Magnetization steps of spins 3/2 on a 12-site fragment of the body-centred cubic lattice

All 12 sites have spin s = 3/2. H = Σ J Sᵢ·Sⱼ over 18 bonds:
J = 1 on 1–3, 1–4, 2–3, 2–4, 3–5, 3–6, 4–5, 4–6, 4–7, 4–8, 5–9, 5–10, 6–9, 6–10, 7–10, 8–10, 9–11, 9–12
Bound the lowest energy E(S) of each total spin. With M the total Sᶻ, which M are provably the ground state's in H − hM?

Bounds on E(S) are rounded outwards (lower ones down, upper ones up), and the largest ε is rounded up. Gaps, steps and percentages come from the printed numbers.

The polarized state has E(18) = 18×2.25 = 40.5. A magnon Σ uᵢS⁻ᵢ lowers this by ε if εuᵢ = Σⱼ J sⱼ(uᵢ − uⱼ). Here Σⱼ J sⱼ is 3 on {1,2,7,8}, 6 on {3,5,6,9,10}, 9 on {4} and 1.5 on {11,12}, which leads to ε(ε − 3/2)(ε − 3)²(ε − 6)(ε² − 9ε + 27/2)(ε⁵ − (63/2)ε⁴ + 360ε³ − (7209/4)ε² + 3645ε − 3645/2) = 0. The largest ε is just under 11.9318. With each spin split into 2s spins 1/2, magnons are bosons whose hard cores and SᶻSᶻ repulsion (J > 0) only raise the energy, so E(18 − k) ≥ 40.5 − 11.9318k, and ε is the saturation field.

For S = 8, split H − 3.8M into solvable pieces, whose minima add up to a lower bound. S(A) sums the spins on the sites A, and a ⊗ b → c gives the sizes of two spins and of their sum. M′ is a piece's own M:
  0.65 S₃·S(1,2) − 1.6M′ is least at 3/2 ⊗ 3 → 3/2: 0.65×(−6) − 1.6×(3/2) = −6.3; likewise S₁₀·S(7,8)
  0.1 S₄·S(1,2,7) − 0.3M′ is least at 3/2 ⊗ 9/2 → 3: 0.1×(−8.25) − 0.3×3 = −1.725; likewise S₄·S(1,2,8), S₄·S(1,7,8) and S₄·S(2,7,8)
  0.35 S₄·S(1,2,5,6,7,8) is least at 3/2 ⊗ 9 → 15/2: 0.35×(−15) = −5.25
  0.7 S₉·S(11,12) − 1.8M′ is least at 3/2 ⊗ 3 → 5/2: 0.7×(−3.5) − 1.8×(5/2) = −6.95
  0.15 S₉·S(5,11,12) − 0.6M′ is least at 3/2 ⊗ 9/2 → 3: 0.15×(−8.25) − 0.6×3 = −3.0375; likewise S₉·S(6,11,12)
  0.1 S(3,4)·S(1,2,5) − 0.35M′ is least at 3 ⊗ 9/2 → 5/2: 0.1×(−14) − 0.35×(5/2) = −2.275; likewise S(3,4)·S(1,2,6), S(4,10)·S(5,7,8) and S(4,10)·S(6,7,8)
  0.15 S(3,4)·S(1,2,5,6) − 0.6M′ is least at 3 ⊗ 6 → 3: 0.15×(−21) − 0.6×3 = −4.95; likewise S(4,10)·S(5,6,7,8)
  0.35 S(3,9)·S(5,6) − 0.4M′ is least at 3 ⊗ 3 → 1: 0.35×(−11) − 0.4×1 = −4.25; likewise S(5,6)·S(9,10)
  0.25 S(3,10)·S(5,6) − 0.5M′ is least at 3 ⊗ 3 → 1: 0.25×(−11) − 0.5×1 = −3.25
  0.15 S(5,6)·S(3,4,9,10) is least at 3 ⊗ 6 → 3: 0.15×(−21) = −3.15
Bonds in several pieces get their full J: 0.65 + 0.15 + 2×0.1 = 1 on 1–3; 0.35 + 0.15 + 5×0.1 = 1 on 1–4; 0.35 + 0.25 + 2×0.15 + 0.1 = 1 on 3–5; 0.35 + 3×0.15 + 2×0.1 = 1 on 4–5; 2×0.35 + 2×0.15 = 1 on 5–9; 0.7 + 2×0.15 = 1 on 9–11 (and bonds equivalent by symmetry). The pieces' fields total 1.6 + 0.6 + 2×0.35 + 3×0.3 = 3.8 on 1, 2, 7, 8; 1.6 + 0.6 + 0.5 + 0.4 + 2×0.35 = 3.8 on 3, 10; 2×0.6 + 4×0.35 + 4×0.3 = 3.8 on 4; 3×0.6 + 0.5 + 2×0.4 + 2×0.35 = 3.8 on 5, 6; 1.8 + 2×0.6 + 2×0.4 = 3.8 on 9; 1.8 + 2×0.6 = 3 on 11, 12. The field missing on single spins costs at most 2×0.8×(3/2) = 2.4. The sum is −2×6.3 − 4×1.725 − 5.25 − 6.95 − 2×3.0375 − 4×2.275 − 2×4.95 − 2×4.25 − 3.25 − 3.15 − 2.4 = −74.075, so at M = S, E(S) ≥ −74.075 + 3.8S.

A moment bound minimizes ⟨H⟩ requiring only ⟨O†O⟩ ≥ 0 for spin polynomials O of a given degree (at degree 3, scalars and vectors on connected sites), and that S² acts as S(S+1) in the moments used. From degree 2 it also uses two facts about a sector's lowest state: ⟨[H, Sᵢ·Sⱼ×Sₖ]⟩ = 0, and ⟨[O, [H, O]]⟩ ≥ 0 for O = Σ c Sᵢ·Sⱼ. At S = 8 the sizes are 21 (<0.1 s), 386 (0.3 s) and 1486 (3 s) moments. Certified bounds on E(S), with the pieces retuned for each S:
S | multiplets | magnons ≥ | pieces ≥ | degree 1 ≥ | degree 2 ≥ | degree 3 ≥ | trial ≤
17 | 11 | 28.568 | 28.500 | −4.298 | 28.510 | 28.568 | 28.569
16 | 66 | 16.636 | 16.750 | −13.700 | 17.566 | 17.692 | 17.694
15 | 286 | 4.704 | 6.281 | −22.326 | 7.661 | 7.850 | 7.856
14 | 989 | −7.228 | −3.426 | −30.229 | −1.252 | −1.012 | −1.001
13 | 2871 | −19.159 | −12.472 | −37.458 | −9.262 | −8.979 | −8.961
12 | 7216 | −31.091 | −20.667 | −44.052 | −16.452 | −16.139 | −16.114
11 | 16,016 | −43.023 | −27.489 | −50.045 | −22.899 | −22.576 | −22.544
10 | 31,812 | −54.955 | −33.800 | −55.462 | −28.672 | −28.358 | −28.322
9 | 57,068 | −66.887 | −39.104 | −60.324 | −33.822 | −33.535 | −33.499
8 | 93,016 | −78.818 | −43.533 | −64.648 | −38.386 | −38.146 | −38.113
7 | 138,216 | −90.750 | −46.500 | −67.156 | −42.387 | −42.217 | −42.192
6 | 187,396 | −102.682 | −46.500 | −65.817 | −45.788 | −45.752 | −45.749
5 | 231,308 | −114.614 | −46.500 | −64.427 | −44.852 | −44.779 | −44.767
4 | 258,192 | −126.546 | −46.500 | −62.969 | −43.867 | −43.764 | −43.744
3 | 256,816 | −138.477 | −46.500 | −61.408 | −42.820 | −42.692 | −42.660
2 | 220,286 | −150.409 | −46.500 | −59.662 | −41.639 | −41.493 | −41.457
1 | 149,226 | −162.341 | −46.500 | −57.475 | −40.020 | −39.883 | −39.864
0 | 52,844 | −174.273 | −46.500 | −53.202 | −37.778 | −37.586 | −37.382

Relative to the spectrum's width, about 40.5 + 45.749 = 86.249, the worst gaps to the trial energies are 159% for magnons (at S = 0), 11% for pieces (at S = 0), 38% for degree 1 (at S = 17), 0.46% for degree 2 (at S = 0) and 0.24% for degree 3 (at S = 0).

M = S is lowest wherever its trial energy − hS is below the lower bound − hS′ of every other spin S′. That proves these steps below saturation:
  M = 6 between h = 0 and −42.217 + 45.749 = 3.532
  M = 7 between h = −42.192 + 45.752 = 3.56 and −38.146 + 42.192 = 4.046
  M = 8 between h = −38.113 + 42.217 = 4.104 and −33.535 + 38.113 = 4.578
  M = 9 between h = −33.499 + 38.146 = 4.647 and −28.358 + 33.499 = 5.141
  M = 10 between h = −28.322 + 33.535 = 5.213 and −22.576 + 28.322 = 5.746
  M = 11 between h = −22.544 + 28.358 = 5.814 and −16.139 + 22.544 = 6.405
  M = 12 between h = −16.114 + 22.576 = 6.462 and −8.979 + 16.114 = 7.135
  M = 13 between h = −8.961 + 16.139 = 7.178 and −1.012 + 8.961 = 7.949
  M = 14 between h = −1.001 + 8.979 = 7.978 and 7.85 + 1.001 = 8.851
  M = 15 between h = 7.856 + 1.012 = 8.868 and 17.692 − 7.856 = 9.836
  M = 16 between h = 17.694 − 7.85 = 9.844 and 28.568 − 17.694 = 10.874
  M = 17 between h = 28.569 − 17.692 = 10.877 and 40.5 − 28.569 = 11.931
The widest of these, at 1/3 of the full M, spans 30% of the saturation field. With the upper and lower bounds swapped, the same test shows that S = 0, 1, 2, 3, 4 and 5 are never lowest at any h ≥ 0. The graph is bipartite, so Lieb–Mattis gives S = 6 at h = 0 without any numerics.